Three different atoms in a one-dimensional trap

Atoms A, B and C of masses 4, 3 and 6 move on a continuous line, each in a harmonic trap with ħ = ω = 1. Pairs repel by gδ(x − x′), with g(AB) = 1, g(AC) = 0.5 and g(BC) = 10. E is the lowest level of odd parity of the internal motion, without the centre of mass's ½.

Bounds are rounded outwards (lower ones down, upper ones up). Gaps come from the printed numbers.

In mass-scaled coordinates this is a plane oscillator, where a pair of reduced mass μ makes a δ line of strength γ = g√μ: 1√(12/7) = 1.3093 for AB, 0.5√(12/5) = 0.77460 for AC and 10√2 = 14.142 for BC. Each ordering fills a wedge of angle φ, with cos²φ = (12/7) × (12/5)/4² = 9/35 (59.53°) for BAC, cos²φ = (12/7) × 2/3² = 8/21 (51.89°) for ABC and cos²φ = (12/5) × 2/6² = 2/15 (68.58°) for ACB. Free levels are 2, 2, 4, 4, 4, 4, 6, 6, …, and hard cores on all three pairs give 1 + 180°/68.58° in ACB, so 2 ≤ E ≤ 3.625.

In the free states with (1, 0) and (0, 1) quanta along and across AB, √π V = 1.3093 × [[1, 0], [0, 0]] + 0.77460 × [[9/35, 0.4371], [0.4371, 26/35]] + 14.142 × [[8/21, −0.4856], [−0.4856, 13/21]] ≈ [[6.896, −6.529], [−6.529, 9.330]], with eigenvalues 1.472 and 14.754, so first order estimates 2 + 1.472/√π = 2.830.

Weinstein weakens each line by letting it act on only n Hermite modes. With G their free resolvent, each negative eigenvalue of 1/γ + G(ε) is a level lifted above ε. Take ε = 2.59 and the mode x exp(−x²/2), which leaves 1.09 for the motion across. On one line G = Γ(−0.295)/2Γ(0.205) = −0.4889. Between lines whose directions differ by θ, √π G = Σⱼ C(2j, j) 4⁻ʲ cos²ʲ⁻¹θ (cos²θ − 2j sin²θ)/(2j + 2 − ε):
AB and AC, θ = 59.53°: √(9/35) × [−1/0.59 − (43/70)/1.41 − (513/1960)/3.41 − (243/2800)/5.41 − 0.0264/7.41 + …], so the whole series gives G = −0.6374
AB and BC, θ = 51.89°: √(8/21) × [−1/0.59 − (3/7)/1.41 − (44/147)/3.41 − (200/1323)/5.41 − (640/9261)/7.41 + …], so G = −0.7413
AC and BC, θ = 180° − 68.58°: −√(2/15) × [−1/0.59 − (4/5)/1.41 − (1/6)/3.41 − (19/675)/5.41 − (119/27000)/7.41 + …], so G = 0.4773.
On AB, AC and BC, 1/γ + G = [[0.7638 − 0.4889, −0.6374, −0.7413], [−0.6374, 1.2910 − 0.4889, 0.4773], [−0.7413, 0.4773, 0.0707 − 0.4889]], with eigenvalues −0.893, −0.018 and 1.57. Of two free levels under 2.59, none can stay, so E ≥ 2.59. At 2.64, [[0.359, −0.605, −0.700], [−0.605, 0.886, 0.455], [−0.700, 0.455, −0.335]] lifts one of two, too few.

Rayleigh–Ritz with polynomials in each wedge's polar coordinates gives upper bounds. Gaps are relative to the shift from 2, about 0.603.
n | trial functions | lower | upper | gap | time
1 | 6 | 2.598 | 2.678 | 13% | 0.12 s
2 | 18 | 2.6021 | 2.6036 | 0.25% | 0.14 s
4 | 60 | 2.60266 | 2.60278 | 0.020% | 0.17 s
8 | 126 | 2.602747 | 2.602766 | 0.0032% | 0.25 s
16 | 270 | 2.6027612 | 2.6027647 | 0.00058% | 0.54 s
32 | 432 | 2.60276397 | 2.60276466 | 0.00011% | 1.4 s
So 2.60276397 ≤ E ≤ 2.60276466. Eight modes give 2.258 without AB (whose trial ⟨V⟩ is 0.144), 2.222 without AC (whose trial ⟨V⟩ is 0.283) and 2.177 without BC (whose trial ⟨V⟩ is 0.004).

The same methods enclose the other low levels of this symmetry.
level | free | bounds (lower at n = 8) | all cores hard
second | 2 | [3.343919, 3.343978] | 1 + 180°/59.53° ≈ 4.024 in BAC
third | 4 | [4.110687, 4.110691] | 1 + 180°/51.89° ≈ 4.469 in ABC
fourth | 4 | [4.534829, 4.534881] | 3 + 180°/68.58° ≈ 5.625 in ACB
fifth | 4 | [5.229702, 5.229750] | 3 + 180°/59.53° ≈ 6.024 in BAC
sixth | 4 | [5.30620, 5.30640] | 1 + 360°/68.58° ≈ 6.249 in ACB

Scaling all couplings:
g(AB), g(AC), g(BC) | lower at n = 16 | upper
0.1, 0.05, 1 | 2.0800820 | 2.0800821
0.5, 0.25, 5 | 2.3502195 | 2.3502205
2, 1, 20 | 2.9313311 | 2.9313389
10, 5, 100 | 3.490303 | 3.490316